Gap of a frustration-free condensate with 5 modes

N bosons with annihilators a, b, c, d, e have the Hamiltonian H/N, where H = 2B₁†B₁ + B₂†B₂ + B₃†B₃ + 2B₄†B₄ + B₅†B₅ + 2B₆†B₆ + B₇†B₇ and
B₁ = ab − b²
B₂ = ac − bc
B₃ = ad − ae
B₄ = ad − be
B₅ = ae − be
B₆ = cd − ce
B₇ = d² − e²
Bound the least nonzero level Δ as N → ∞.

All bounds are rounded outwards (lower ones down, upper ones up). The percentage width comes from the printed bounds.

H is a sum of positive terms hᵢⱼ, one for each pair of particles. On monomials in the creation operators it acts by differentiation, and is an integer matrix. It conserves n(c) and n(d) + n(e). Two particles: H = [[2,−4], [−2,4]] on ab,b²; H = [[1,−1], [−1,1]] on ac,bc; H = [[3,−1,−2], [−1,2,−1], [−2,−1,3]] on ad,ae,be; H = [[2,−2], [−2,2]] on cd,ce; H = [[2,−2], [−2,2]] on d²,e²; and H = 0 on any other pair. So a pair term has norm 6.

Upper bounds. A condensate φ on which every B vanishes has zero energy. Move one boson to an eigenvector of the weighted sum of ∇B∇Bᵀ/|φ|². That state is an eigenstate of H/N up to an error of order 1/√N, so each nonzero eigenvalue x is at least Δ. A search for condensates with low x gave these examples. By amplitudes a:b:c:d:e,
1:0:0:0:0 has [[0,0,0,0,0], [0,2,0,0,0], [0,0,1,0,0], [0,0,0,3,−1], [0,0,0,−1,2]], x(x − 1)(x − 2)(x² − 5x + 5) = 0, so Δ ≤ 1.
0:0:1:0:0 has [[1,−1,0,0,0], [−1,1,0,0,0], [0,0,0,0,0], [0,0,0,2,−2], [0,0,0,−2,2]], x³(x − 2)(x − 4) = 0, so Δ ≤ 2.
1:1:0:0:0 has [[2,−2,0,0,0], [−2,2,0,0,0], [0,0,0,0,0], [0,0,0,3,−3], [0,0,0,−3,3]]/2, x³(x − 2)(x − 3) = 0, so Δ ≤ 2.
0:0:0:1:−1 has [[7,1,0,0,0], [1,3,0,0,0], [0,0,8,0,0], [0,0,0,4,4], [0,0,0,4,4]]/2, x(x − 4)²(x² − 5x + 5) = 0, so Δ ≤ (5 − √5)/2 ≤ 1.382.
2:2:0:1:1 has [[11,−11,0,4,−4], [−11,11,0,−4,4], [0,0,0,0,0], [4,−4,0,16,−16], [−4,4,0,−16,16]]/10, x³(5x² − 27x + 32) = 0, so Δ ≤ (27 − √89)/10 ≤ 1.757.
6:6:1:3:3 has [[100,−100,0,36,−36], [−100,100,0,−36,36], [0,0,0,0,0], [36,−36,0,146,−146], [−36,36,0,−146,146]]/91, x³(8281x² − 44772x + 53216) = 0, so Δ ≤ 1.765.

Lower bounds. H² sums products of pair terms that coincide (≥ 0), share one particle (T) or are disjoint (R ≥ 0). If T + tR ≥ κH for n particles and some fixed t, averaging over the n-subsets of N particles gives T + tR(n − 3)/(N − 3) ≥ κH(N − 2)/(n − 2). For large N the left side is at most H², so Δ ≥ κ/(n − 2). For n = 3, κ is the least generalized eigenvalue away from the zero mode. On the classes of connected states on which H acts, leaving out repeated spectra:
a²b,ab²,b³: H = [[4,−4,0], [−4,8,−12], [0,−4,12]], T = [[8,−24,48], [−24,80,−168], [16,−56,120]], κ² − 12κ + 4 = 0, κ = 6 − 4√2
a²c,abc,b²c: H = [[2,−1,0], [−2,4,−6], [0,−3,6]], T = [[2,−4,6], [−8,20,−32], [6,−16,26]], 3κ² − 16κ + 4 = 0, κ = (8 − 2√13)/3
a²d,a²e,abd,abe,b²d,b²e: H = [[6,−2,0,−2,0,0], [−2,4,0,−1,0,0], [0,0,5,−1,−4,−4], [−4,−2,−1,7,0,−6], [0,0,−2,0,4,0], [0,0,−2,−3,0,10]], T = [[20,−10,2,−13,0,12], [−10,10,1,−4,0,6], [4,2,16,3,−12,−32], [−26,−8,3,46,4,−68], [0,0,−6,2,0,8], [12,6,−16,−34,8,74]], 11κ⁵ − 138κ⁴ + 276κ³ + 1180κ² − 3084κ − 370 = 0, κ = −2.882
ac²,bc²: H = [[2,−2], [−2,2]], T = [[4,−4], [−4,4]], κ = 2
acd,ace,bcd,bce: H = [[6,−3,−1,−2], [−3,5,0,−2], [−1,0,3,−2], [−2,−2,−2,6]], T = [[26,−18,−3,−5], [−18,22,7,−11], [−3,7,4,−8], [−5,−11,−8,24]], 58κ³ − 536κ² + 1267κ − 276 = 0, κ = 0.2420
ad²,ade,ae²,bd²,bde,be²: H = [[8,−1,−2,0,−2,0], [−2,5,−2,0,−1,−4], [−2,−1,6,0,0,−2], [0,0,0,2,0,−2], [−4,−1,0,0,3,0], [0,−2,−2,−2,0,8]], T = [[42,−6,−18,0,−10,8], [−12,18,−4,8,−1,−26], [−18,−2,26,4,5,−18], [0,4,4,0,0,−12], [−20,−1,10,0,4,4], [8,−13,−18,−12,2,44]], 11κ⁵ − 128κ⁴ + 272κ³ + 1038κ² − 2686κ − 1380 = 0, κ = −2.672
c²d,c²e: H = [[4,−4], [−4,4]], T = [[16,−16], [−16,16]], κ = 4
cd²,cde,ce²: H = [[6,−2,−2], [−4,4,−4], [−2,−2,6]], T = [[24,−8,−8], [−16,16,−16], [−8,−8,24]], (κ − 4)² = 0, κ = 4
That proves nothing.
For n = 4, t = 1, κ is the least generalized eigenvalue away from the zero mode. On the worst classes of connected states on which H acts, leaving out repeated spectra:
a³b,a²b²,ab³,b⁴: H = [[6,−4,0,0], [−6,12,−12,0], [0,−8,18,−24], [0,0,−6,24]], T + R = [[24,−48,48,0], [−72,192,−288,288], [48,−192,456,−864], [0,48,−216,576]], (κ − 12)(κ² − 30κ + 24) = 0, κ = 15 − √201
a³c,a²bc,ab²c,b³c: H = [[3,−1,0,0], [−3,7,−6,0], [0,−6,11,−15], [0,0,−5,15]], T + R = [[6,−8,6,0], [−24,58,−80,90], [18,−80,178,−312], [0,30,−104,222]], 15κ³ − 362κ² + 1752κ − 1024 = 0, κ = 0.6763
the 8 states connected to a³d: κ = −1.498
a²cd,a²ce,abcd,abce,b²cd,b²ce: H = [[10,−4,−1,−2,0,0], [−4,8,0,−2,0,0], [−2,0,9,−3,−6,−4], [−4,−4,−3,11,0,−8], [0,0,−3,0,8,−2], [0,0,−2,−4,−2,14]], T + R = [[86,−50,−11,−20,6,20], [−50,64,10,−25,0,16], [−22,20,80,−29,−66,−34], [−40,−50,−29,134,34,−154], [6,0,−33,17,50,−24], [20,16,−17,−77,−24,176]], κ = 1.050
the 9 states connected to a²d²: κ = −0.2701
the 8 states connected to ad³: κ = −0.9981
That proves nothing.

Lower bounds on Δ as n grows. Knabe's version uses only the n-particle gap ε and the pair term's norm, and the other columns are κ/(n − 2):
n | largest matrix | gap ε of H ≥ | Knabe (ε − 6)/(n − 2) | t = 0 | t = 1 | t = 100 | seconds
3 | 6 | 1.482 | none | fails (≈ −2.9) | fails (≈ −2.9) | fails (≈ −2.9) | 0.04
4 | 9 | 3.018 | none | fails (≈ −0.89) | fails (≈ −0.75) | fails (≈ −0.37) | 0.06
5 | 12 | 3.843 | none | fails (≈ −0.29) | fails (≈ −0.14) | 0.456 | 0.08
7 | 20 | 5.44 | none | 0.0713 | 0.341 | 0.947 | 0.2
10 | 36 | 8.233 | 0.279 | 0.237 | 0.676 | 0.9922 | 0.6
15 | 72 | 13.3 | 0.561 | 0.321 | 0.844 | 0.9979 | 2

So 0.9979 ≤ Δ ≤ 1, a width of 0.21% of the upper bound. A worst state (uncertified) at n = 15, t = 100 has mean composition 93:≈0:7:≈0:≈0%, against 100:0:0:0:0% for the best condensate above.